A waveguide of width 3 with one bulge

x | 0 | 6 | 10 | 16 | 22
ceiling | 3 | 6 | 8 | 4 | 5
floor | 0 | 1 | 2 | 1 | 2

Two hard walls run straight between these heights, and level beyond them. Bound the eigenvalues λₙ of −∇² below the continuum.

Bounds are rounded outwards (lower ones down, upper ones up), and all levels with the potential V are rounded down. Gaps and percentages come from the printed numbers.

The continuum's edge is π²/9 = 1.096623. A cross-section of width w costs at least V = π²/w², so the lowest level of −f″ + Vf is a lower bound. Trial states f(x) times the local transverse ground state instead see W = V + (π²(a² + ab + b²)/3 + (a − b)²/4)/w², where a and b are the floor's and ceiling's slopes. So every level of −f″ + Wf is an upper bound (Born–Huang).

x | w | a, b | Ww²
0 to 6 | 3 to 5 | 1/6, 1/2 | 121π²/108 + 1/36 = 11.09
6 to 10 | 5 to 6 | 1/4, 1/2 | 55π²/48 + 1/64 = 11.32
10 to 16 | 6 to 3 | −1/6, −2/3 | 43π²/36 + 1/16 = 11.85
16 to 22 | 3 | 1/6, 1/6 | 37π²/36 = 10.14

At the energy edge − κ², the solution that decays on the left starts with f′/f = κ. By Sturm, a level lies lower exactly if f has a node or ends with f′/f < −κ. In unit steps, integrate with each step's least V at κ = 0.85, and with its largest W at κ = 0.78. The integration carries unrounded values.

to x | w there | least V | f′/f | largest W | f′/f
1 | 10/3 | 0.888 | 0.747 | 1.232 | 0.847
2 | 11/3 | 0.734 | 0.641 | 0.998 | 0.744
3 | 4 | 0.617 | 0.543 | 0.825 | 0.627
4 | 13/3 | 0.526 | 0.453 | 0.693 | 0.516
5 | 14/3 | 0.453 | 0.368 | 0.590 | 0.410
6 | 5 | 0.395 | 0.284 | 0.509 | 0.306
7 | 21/4 | 0.358 | 0.209 | 0.453 | 0.206
8 | 11/2 | 0.326 | 0.132 | 0.411 | 0.105
9 | 23/4 | 0.299 | 0.048 | 0.374 | −0.012
10 | 6 | 0.274 | −0.053 | 0.343 | −0.168
11 | 11/2 | 0.274 | −0.165 | 0.392 | −0.323
12 | 5 | 0.326 | −0.257 | 0.474 | −0.500
13 | 9/2 | 0.395 | −0.318 | 0.585 | −0.787
14 | 4 | 0.487 | −0.301 | 0.741 | −2.030
15 | 7/2 | 0.617 | −0.106 | 0.967 | node
16 | 3 | 0.806 | 0.301 | 1.317 | –
17 | 3 | 1.097 | 0.714 | 1.127 | –
18 | 3 | 1.097 | 0.823 | 1.127 | –
19 | 3 | 1.097 | 0.845 | 1.127 | –
20 | 3 | 1.097 | 0.849 | 1.127 | –
21 | 3 | 1.097 | 0.850 | 1.127 | –
22 | 3 | 1.097 | 0.850 | 1.127 | –

The first ends above −0.85 with no node, so no level is below 0.3741. The second has a node, so λ₁ ≤ 0.4883. These and finer steps give these levels, where with V only the first is a bound:

step | levels with V | with W
1 | 0.3792, 0.5721, 0.7714, 0.9713 | 0.4848, 0.7228, 0.9589
1/4 | 0.3945, 0.5979, 0.8054, 1.0077 | 0.4627, 0.6875, 0.9130
1/32 | 0.3994, 0.6060, 0.8160, 1.0187 | 0.4569, 0.6781, 0.9006, 1.09323

Cutting off a lead 1.5 widths down with a Robin wall of coefficient κ leaves a tail that costs at least its threshold minus κ². So λₙ is at least the smaller of that and the cut region's n-th level, which finite elements bound by Lehmann–Goerisch. The same functions, with tails that decay at the rate κ, give upper bounds. Binding is the edge minus the upper bound.

n | κ | lower | upper | binding/edge | gap/binding
1 | 0.8104 | 0.439630 | 0.439631 | 59.9% | 0.00015%
2 | 0.662 | 0.658223 | 0.658224 | 40.0% | 0.00023%
3 | 0.4793 | 0.866803 | 0.866804 | 21.0% | 0.00044%
4 | 0.2184 | 1.04887 | 1.04888 | 4.35% | 0.021%

Neumann cuts at x = 0 and 22 leave level 5 at or above 1.156, so exactly four levels lie below the edge. Of the binding energies of the first four, in steps of 1/32, V gives 106%, 112%, 122% and 163%, and W gives 97%, 95%, 85% and 7%.